Is there a gap in a four-state chain with the moves 01 ↔ 10, 02 ↔ 11 ↔ 20, 21 ↔ 30 and 22 ↔ 31?

Each site of an infinite chain has the states |0⟩, |1⟩, |2⟩, |3⟩, and H = Σhᵢ, where hᵢ acts on 2 consecutive sites as P₁ + P₂ + P₃ + P₄ + P₅, with orthogonal projectors on
P₁: |01⟩ − 2|10⟩
P₂: 3|02⟩ − 2|11⟩ + |20⟩
P₃: |21⟩ − 2|30⟩
P₄: 2|22⟩ − |31⟩
P₅: the span of |12⟩, |33⟩
Bound Δ, the infimum of the positive spectrum over all finite defects and domain walls between zero-energy states.

All bounds are rounded outwards (lower ones down, upper ones up).

The moves conserve the count N(1) + 2N(2) + 3N(3). Up to period 3, the repeating patterns on which no term acts are 0 and 23.

Upper bounds. H maps a finite defect in such patterns only to other shapes and positions of it, and any positive level among these is at least Δ. A search of hundreds of defects for low levels gave these examples:
- …000 321 3232… and …000 330 3232… form a closed class, which stays in place. On it 5H = [[1,−2], [−2,9]]. Here the lowest level is (5 − 2√5)/5 ≤ 0.1056.
- …000 322 2323…, …000 331 2323… and …000 3231 3232… form a closed class, which stays in place. On it 5H = [[8,−2,−2], [−2,11,0], [−2,0,1]]. Here the lowest level is at most 0.08856, a root of 25x³ − 100x² + 99x − 8.
- …2323 0 2323… belongs to a closed class of 18 shapes, which stays in place. Here the lowest level is at most 0.01369.
- …000 12 2323… reaches more than 1000 shapes. Keeping 3, 10, 40, 200, 1000 of them, always adding the narrowest neighbour (widths up to 3, 3, 4, 6, 9), and minimizing ⟨H²⟩/⟨H⟩, which ignores zero modes, gives Δ ≤ 0.829, 0.137, 0.0280, 0.0117, 0.0116.

On 3 sites, h₁+h₂ splits the strings on which it acts into connected classes. Those with the lowest nonzero levels are:
the 9 strings connected to 012: eigenvalues 0, 0.0812, (5 − √5)/5, 0.668, 0.874, …
022 031 112 202 211 220 301 310: [[101,−28,−30,15,0,0,0,0], [−28,14,0,0,0,0,0,0], [−30,0,90,−10,0,0,0,0], [15,0,−10,50,−30,15,0,0], [0,0,0,−30,34,−10,−28,0], [0,0,0,15,−10,61,0,−28], [0,0,0,0,−28,0,70,−28], [0,0,0,0,0,−28,−28,70]]/70, eigenvalues 0, 0.0736, 0.350, 1 (×3), 1.65, …
122 131 (and 1 more with this spectrum): [[9,−2], [−2,1]]/5, characteristic polynomial 5x² − 10x + 1, eigenvalues (5 − 2√5)/5, (5 + 2√5)/5
212 221 230 302 311 320: [[84,0,0,−28,0,0], [0,70,−28,0,−28,0], [0,−28,56,0,0,0], [−28,0,0,101,−30,15], [0,−28,0,−30,34,−10], [0,0,0,15,−10,5]]/70, characteristic polynomial x(x − 1)(175x⁴ − 700x³ + 887x² − 374x + 34), eigenvalues 0, 0.124, 0.595, 1, 1.40, …
222 231 312: [[8,−2,−2], [−2,1,0], [−2,0,6]]/5, characteristic polynomial (x − 1)(25x² − 50x + 4), eigenvalues (5 − √21)/5, 1, (5 + √21)/5

Lower bounds. Let εₘ be the least nonzero level of m consecutive terms with open ends. Terms more than 1 apart commute, so their products are ≥ 0, and ‖h‖ ≤ 1. Squaring the block and adding its translates, as Knabe did, then gives Δ ≥ (mεₘ − 1)/(m − 1), which no length below makes positive. A semidefinite program also looks for a γ for which H² − γH splits into positive m-term pieces and positive distant products, so Δ ≥ γ.
m | largest matrix | εₘ ≥ | in the class of | unknowns in the program | γ | seconds
2 | 9 | 0.0735 | 022 | 6 | fails (≈ −0.82) | 0.03
3 | 33 | 0.00001 | 0022 | 120 | fails (≈ −0.072) | 0.1
4 | 112 | 0.000002 | 00022 | 1886 | fails (≈ −0.0014) | 3

So Δ ≤ 0.0116, and none of these lower bounds is positive.